Weighted cluster bounds for the extended Hubbard model of poly(vinylidene 3,4-thienylene)

An infinite chain of C6H4S units is modelled by one π orbital on each of the sites A, B, C, D, E, F (carbon); G (sulfur). Each cell's bonds, with the far end's cell offset in brackets, are of five types:
  α: A–B, with t = 2.6
  β: C–D, E–F, with t = 2.6
  γ: A–D, E–A(1), with t = 2.2
  δ: D–E, with t = 2.2
  ζ: C–G, F–G, with t = 1.7
Coordination numbers are 3 for A, D and E, 1 for B, and 2 for C, F and G.

  H = Σ_bonds [−t T_ij + V q_i q_j] + Σ_sites (U/2) q_i²,

with T_ij = Σ_σ (c†_iσ c_jσ + h.c.) and q_i = n_i − Z_i. Here V = 2 and U = 6; Z = 1 on A, B, C, D, E and F; Z = 2 on G. Energies are in eV. There are n = 8/7 electrons per site, or 8 per cell, and e is the ground-state energy per site. How well do clusters of 2 to 7 sites bound e from below?

Bounds are rounded outwards (lower ones down, upper ones up), and levels are rounded down unless marked “about”. Unless stated otherwise, gaps and percentages come from the printed numbers.

Single bonds. Sharing each site's terms equally among its bonds writes H − μ Σ q_i, with μ = 1, as a sum of two-site operators h.
  α, 1 per cell (1 = A, 2 = B): h = −2.6 T_12 + 2 q_1 q_2 + q_1² + 3 q_2² − (1/3) q_1 − q_2. With N = 0 to 4 electrons the lowest levels are 22/3, 8/3 − (1/15)√1921 ≥ −0.2553, −4.3239, 4/3 − (1/15)√1621 ≥ −1.3508 and 14/3.
  β, 2 per cell (1 = C, 2 = D): h = −2.6 T_12 + 2 q_1 q_2 + 1.5 q_1² + q_2² − 0.5 q_1 − (1/3) q_2. The levels are 16/3, 5/3 − (1/15)√1546 ≥ −0.9547, −4.9585, −1.7721 and 11/3.
  γ, 2 per cell (1 = A, 2 = D): h = −2.2 T_12 + 2 q_1 q_2 + (q_1² + q_2²) − (1/3)(q_1 + q_2). The levels are 14/3, −13/15, −4.4, −23/15 and 10/3.
  δ, 1 per cell (1 = D, 2 = E): the same h as γ.
  ζ, 2 per cell (1 = C, 2 = G): h = −1.7 T_12 + 2 q_1 q_2 + 1.5(q_1² + q_2²) − 0.5(q_1 + q_2). The levels are 13, 6.5 − 0.1√314 ≥ 4.7279, −1.0444, 0.5 − 0.1√314 ≥ −1.2721 and 1.
A cell has ⟨Σ q_i⟩ = 0, so e ≥ [−4.3239 + 2 × (−4.9585) + 2 × (−4.4) − 4.4 + 2 × (−1.2721)]/7 ≥ −4.2836.

Upper bounds come from trial states. Uncorrelated sites, filled at random so as to minimize just the on-site terms, have energy 0. A Hartree–Fock state with no appreciable local spins and about equal densities on equivalent sites gives e ≤ −1.9043. Matrix-product states of bond dimension 16, 40 and 100 give e ≤ −2.0402, −2.0445 and −2.0447. A gap is the distance from a lower bound to −2.0447, relative to the energy 2.0447 gained over the uncorrelated sites.

Anderson's clusters. Averaging a ground state over the lattice's symmetries keeps its energy and gives equivalent terms equal means. The equivalent sites are C ~ F and D ~ E. So if a cluster operator h has the same total coefficient, for each type of term, as one cell of H − μ Σ q_i, then 7e = ⟨h⟩, which is at least the lowest level λ of h over all sectors of particle number and Sᶻ. Each bound has its own best μ, and a cluster's means refer to a mixture of the lowest states of h with the right density. Several clusters (I, II, …) may share h, and then their λ add. In equal sharing, each of them counts once for every symmetric copy that it has per cell. The table gives the lower bound on e when each total is shared equally, and when the shares are optimized. Sites are named by position, so B1 is site B of cell 1.
row | sites | shape | bonds | largest sector | equal weights | optimized | gap | seconds
(a) | C0 D0 E0; A0 B0 D0; C0 D0 G0 | path; path; path | 1β 1δ; 1α 1γ; 1β 1ζ | 9 | −3.0081 | −2.8965 | 42% | 0.2
(b) | A0 C0 D0 E0; E0 A1 B1 D1; C0 D0 F0 G0 | star; star; path | 1β 1γ 1δ; 1α 2γ; 1β 2ζ | 36 | −2.5341 | −2.1938 | 7.3% | 0.5
(c) | A0 B0 C0 D0 E0; C0 D0 E0 F0 G0; E0 F0 A1 B1 D1 | tree; 5-ring; tree | 1α 1β 1γ 1δ; 2β 1δ 2ζ; 1α 1β 2γ | 100 | −2.4163 | −2.1745 | 6.3% | 1
(d) | A0 C0 D0 E0 G0; E0 F0 A1 B1 D1; C0 D0 E0 F0 G0 | tree; tree; 5-ring | 1β 1γ 1δ 1ζ; 1α 1β 2γ; 2β 1δ 2ζ | 100 | −2.4453 | −2.1259 | 4.0% | 2
(e) | A0 B0 C0 D0 E0 G0; C0 E0 F0 G0 A1 D1 | tree; path | 1α 1β 1γ 1δ 1ζ; 1β 2γ 2ζ | 400 | −2.6679 | −2.1869 | 7.0% | 6
(f) | A0 B0 C0 D0 E0 F0 G0; C0 D0 E0 F0 G0 A1 D1 | 5-ring, two dangling sites; 5-ring, two dangling sites | 1α 2β 1γ 1δ 2ζ; 2β 2γ 1δ 2ζ | 1225 | −2.4746 | −2.1613 | 5.7% | 8
With equal weights (e) and (f) each lose to some smaller cluster. Optimized, (b) with 4 sites beats every equal-weight row.

Number the sites as listed, from 1. Row (a) has bonds β 12, δ 23 in I, α 12, γ 13 in II and β 12, ζ 13 in III. In its certificate, at μ = 0.91, h is the sum over rows of the coefficient times the average of the operators.
operators | equal share | mean at equal shares (uncertified) | optimized coefficient, rounded
T_ij on β bonds, total −5.2:
  I: T_12 | 1/2 | 1.38 | −3.48
  III: T_12 | 1/2 | 1.68 | −1.72
q_i² on C and F, total 6:
  I: q_1² | 1/2 | 0.28 | 1.15
  III: q_1² | 1/2 | 0.45 | 4.85
q_i² on D and E, total 6:
  I: q_2² | 1/4 | 0.46 | 3.45
  I: q_3² | 1/4 | 0.30 | −0.05
  II: q_3² | 1/4 | 0.47 | 2.56
  III: q_2² | 1/4 | 0.39 | 0.04
q_i q_j on β bonds, total 4:
  I: q_1 q_2 | 1/2 | −0.22 | 1.45
  III: q_1 q_2 | 1/2 | −0.28 | 2.55
q_i on C and F, total −1.82:
  I: q_1 | 1/2 | 0.07 | −0.8
  III: q_1 | 1/2 | 0.08 | −1.02
q_i on D and E, total −1.82:
  I: q_2 | 1/4 | −0.04 | −1.18
  I: q_3 | 1/4 | −0.01 | 0.16
  II: q_3 | 1/4 | −0.08 | −1.42
  III: q_2 | 1/4 | 0.18 | 0.62
The terms that leave no choice add −2.2 T_23 + 2 q_2 q_3 on I; −2.6 T_12 − 4.4 T_13 + 3 q_1² + 3 q_2² + 2 q_1 q_2 + 4 q_1 q_3 − 0.91 q_1 − 0.91 q_2 on II; −3.4 T_13 + 3 q_3² + 4 q_1 q_3 − 0.91 q_3 on III.
With 0, 1, 2, … electrons the lowest levels are about 9.82, −0.56, −7.008, −7.009, −7.006, −2.17, 6.18 on I; 17.80, 3.82, −5.86, −8.926, −8.07, −0.53, 11.32 on II; 29.66, 10.75, −2.08, −4.338, −4.341, −1.31, 7.04 on III. The proved minima give e ≥ [−7.0093 − 8.9264 − 4.3408]/7 ≥ −2.8967. A separate certificate, not shown, has less rounded coefficients, and its own minima over all particle numbers give −2.8965. Equal weights let ⟨T_12⟩ in III exceed ⟨T_12⟩ in I by 0.30, and the optimum brings both to about 1.58.

Reweighting (a) gains 0.1116, or 12% of its gap at equal weights. By the unrounded bounds of separate runs, reweighting only q_i² gives 50% of that gain, only q_i gives 44%, only T_ij gives 12% and only q_i q_j gives 3%. Reweighting all but q_i² gives 60%, all but q_i gives 58%, all but T_ij gives 94% and all but q_i q_j gives over 99%.

The gap 0.8518 of (a) splits among the terms of H by the difference of their uncertified means:
term | coefficient per site | mean in the bound | in the best trial state | part of the gap
T_ij on α bonds | −13/35 | 0.6940 | 1.6857 | −0.3683
T_ij on β bonds | −26/35 | 1.5769 | 1.5420 | 0.0259
T_ij on γ bonds | −22/35 | 1.8571 | 0.6037 | 0.7879
T_ij on δ bonds | −11/35 | 1.1610 | 0.8187 | 0.1076
T_ij on ζ bonds | −17/35 | 0.9824 | 0.7707 | 0.1028
q_i² on A | 3/7 | 0.4634 | 0.3829 | −0.0345
q_i² on B | 3/7 | 0.0977 | 0.3332 | 0.1009
q_i² on C and F | 6/7 | 0.4121 | 0.3770 | −0.0301
q_i² on D and E | 6/7 | 0.4380 | 0.4037 | −0.0294
q_i² on G | 3/7 | 0.3090 | 0.2710 | −0.0163
q_i q_j on α bonds | 2/7 | −0.0616 | −0.2772 | −0.0616
q_i q_j on β bonds | 4/7 | −0.2717 | −0.2442 | 0.0157
q_i q_j on γ bonds | 4/7 | −0.4019 | −0.0753 | 0.1866
q_i q_j on δ bonds | 2/7 | −0.1949 | −0.1090 | 0.0245
q_i q_j on ζ bonds | 4/7 | −0.1774 | −0.1075 | 0.0399
These approximate parts add up to 0.8516.

Result: −2.1259 ≤ e ≤ −2.0447 eV, a gap of 4.0%. The lower bound comes from row (d), by a separate certificate that is not shown. The best mean-field energy found, −1.9043, is too high by 0.1404 to 0.2216.